Electron capture from Be³⁺ (n = 3) into F⁸⁺ (n = 6)

An electron in ℝ³ has H = −½Δ − 9/r_A − 4/r_B in atomic units, with A and B fixed R apart. In ξ = (r_A+r_B)/R and η = (r_B−r_A)/R, the level 7hσ of FBe¹²⁺ has axial angular momentum m = 0, one node in ξ and 5 nodes in η, and 8iσ has one more in η (the names are those of the united atom). How close do their energies E come for 15 ≤ R ≤ 22?

Bounds are rounded outwards (lower ones down, upper ones up). Percentages and the tables' bounds on the gap come from the printed numbers.

A's n = 6 parabolic state with n₁ = 1, n₂ = 4 has E ≈ −9/8 − 4/R − 12/R² − 152/(9R³), and B's n = 3 state with n₂ = 1 has E ≈ −8/9 − 9/R + 81/(4R³). To order 1/R these uncertified curves meet at 5/(17/72) = 21.2, and with all their terms at 17.8. Their combinations have 4 + 1 = 5 or 6 nodes in η.

With E = −2p²/R², 2r_Ar_B(H−E) is the sum of X = −∂(ξ²−1)∂ + p²(ξ²−1) − 13Rξ on ξ > 1 and Y = −∂(1−η²)∂ + p²(1−η²) − 5Rη on |η| < 1. Both levels use X's second eigenvalue α, with Y's sixth or seventh β. Those never coincide, so 7hσ and 8iσ can't cross. As α + β grows with p and vanishes at a level, the level is above a trial energy exactly when α + β > 0 there. On Laguerre and Legendre series, X and Y are diagonal plus a sum of squares. Dropping the squares beyond a cut gives exact floors under α and β, and zeroing the coefficients beyond it gives ceilings.
At R = 17.97 and p = 14.975, 7hσ has α ≤ −163.757 and β ≤ 163.755, so α + β ≤ −0.002, and 8iσ has α ≥ −163.758 and β ≥ 163.760, so α + β ≥ 0.002. In Y, 224.3(1−η²) − 89.85η crests at η = −0.20 with the value 233.3, 69.5 above 7hσ's β ≈ 163.8, so the electron has to tunnel from B to A.

At 17.97, cuts at N Laguerre and L Legendre terms give:
N | L | 7hσ | 8iσ | apart by at least | time
3 | 16 | [−1.471, −1.387] | [−1.407, −1.354] | overlap | 30 ms
3 | 18 | [−1.424, −1.387] | [−1.407, −1.382] | overlap | 30 ms
4 | 20 | [−1.3910, −1.3888] | [−1.3891, −1.3884] | overlap | 30 ms
4 | 23 | [−1.38906, −1.38890] | [−1.38899, −1.38884] | overlap | 40 ms
5 | 23 | [−1.388931, −1.388919] | [−1.388869, −1.388859] | 0.00005 | 30 ms
5 | 26 | [−1.3889215, −1.3889208] | [−1.3888612, −1.3888606] | 0.0000596 | 30 ms

From 15 to 22 the two trade places. The last column has each one's probability (uncertified) of being on B's side of the crest in Y's potential.
R | 7hσ | 8iσ | gap ≤ | on B
15 | [−1.489, −1.488] | [−1.454, −1.453] | 0.036 | >0.99, <0.01
17.96 | [−1.38918, −1.38917] | [−1.38906, −1.38905] | 0.00013 | 0.93, 0.07
17.966 | [−1.389019, −1.389018] | [−1.388945, −1.388944] | 7.5×10⁻⁵ | 0.79, 0.21
17.97 | [−1.38892094, −1.38892093] | [−1.38886068, −1.38886067] | 6.03×10⁻⁵ | 0.51, 0.49
17.975 | [−1.388818, −1.388817] | [−1.388739, −1.388738] | 8.0×10⁻⁵ | 0.17, 0.83
17.98 | [−1.38873, −1.38872] | [−1.38861, −1.38860] | 0.00013 | 0.07, 0.93
22 | [−1.334, −1.333] | [−1.298, −1.297] | 0.037 | <0.01, >0.99

A table says nothing between its rows, but the product RE falls as R grows, by the virial theorem. So on a stretch [x, y] the gap is at least (y × 8iσ's floor at y − x × 7hσ's ceiling at x)/y. For instance,
on [21.42, 22], (21.42×1.34 − 22×1.298)/22 ≥ 0.00667;
on [20.93, 21.42], (20.93×1.345 − 21.42×1.309)/21.42 ≥ 0.00523;
on [20.51, 20.93], (20.51×1.351 − 20.93×1.319)/20.93 ≥ 0.00488;
on [17.97019, 17.97048], (17.97019×1.388916 − 17.97048×1.38885)/17.97048 ≥ 4.35×10⁻⁵;
on [17.9699, 17.97019], (17.9699×1.388923 − 17.97019×1.388857)/17.97019 ≥ 4.35×10⁻⁵;
on [17.96961, 17.9699], (17.96961×1.388929 − 17.9699×1.388863)/17.9699 ≥ 4.35×10⁻⁵;
on [15.36, 15.72], (15.36×1.474 − 15.72×1.435)/15.72 ≥ 0.00524;
on [15, 15.36], (15×1.488 − 15.36×1.444)/15.36 ≥ 0.00912.
121 stretches prove a gap of at least 4.00×10⁻⁵, 175 stretches (4.1 s) prove 5.50×10⁻⁵, and 343 stretches (10 s) prove 5.95×10⁻⁵. So the least gap is in [5.95×10⁻⁵, 6.03×10⁻⁵], which fixes it to 1.3%; its top end is 0.0068% of Be³⁺'s n = 3 binding energy.

The slopes of the two series differ by 5/R² − 24/R³ − 111/R⁴ = 0.0103 at R = 18.0. With that, Landau–Zener theory (no bound) gives even odds of capture in one passage at the radial speed π(6.03×10⁻⁵)²/(2 ln 2 × 0.0103) = 8.0×10⁻⁷.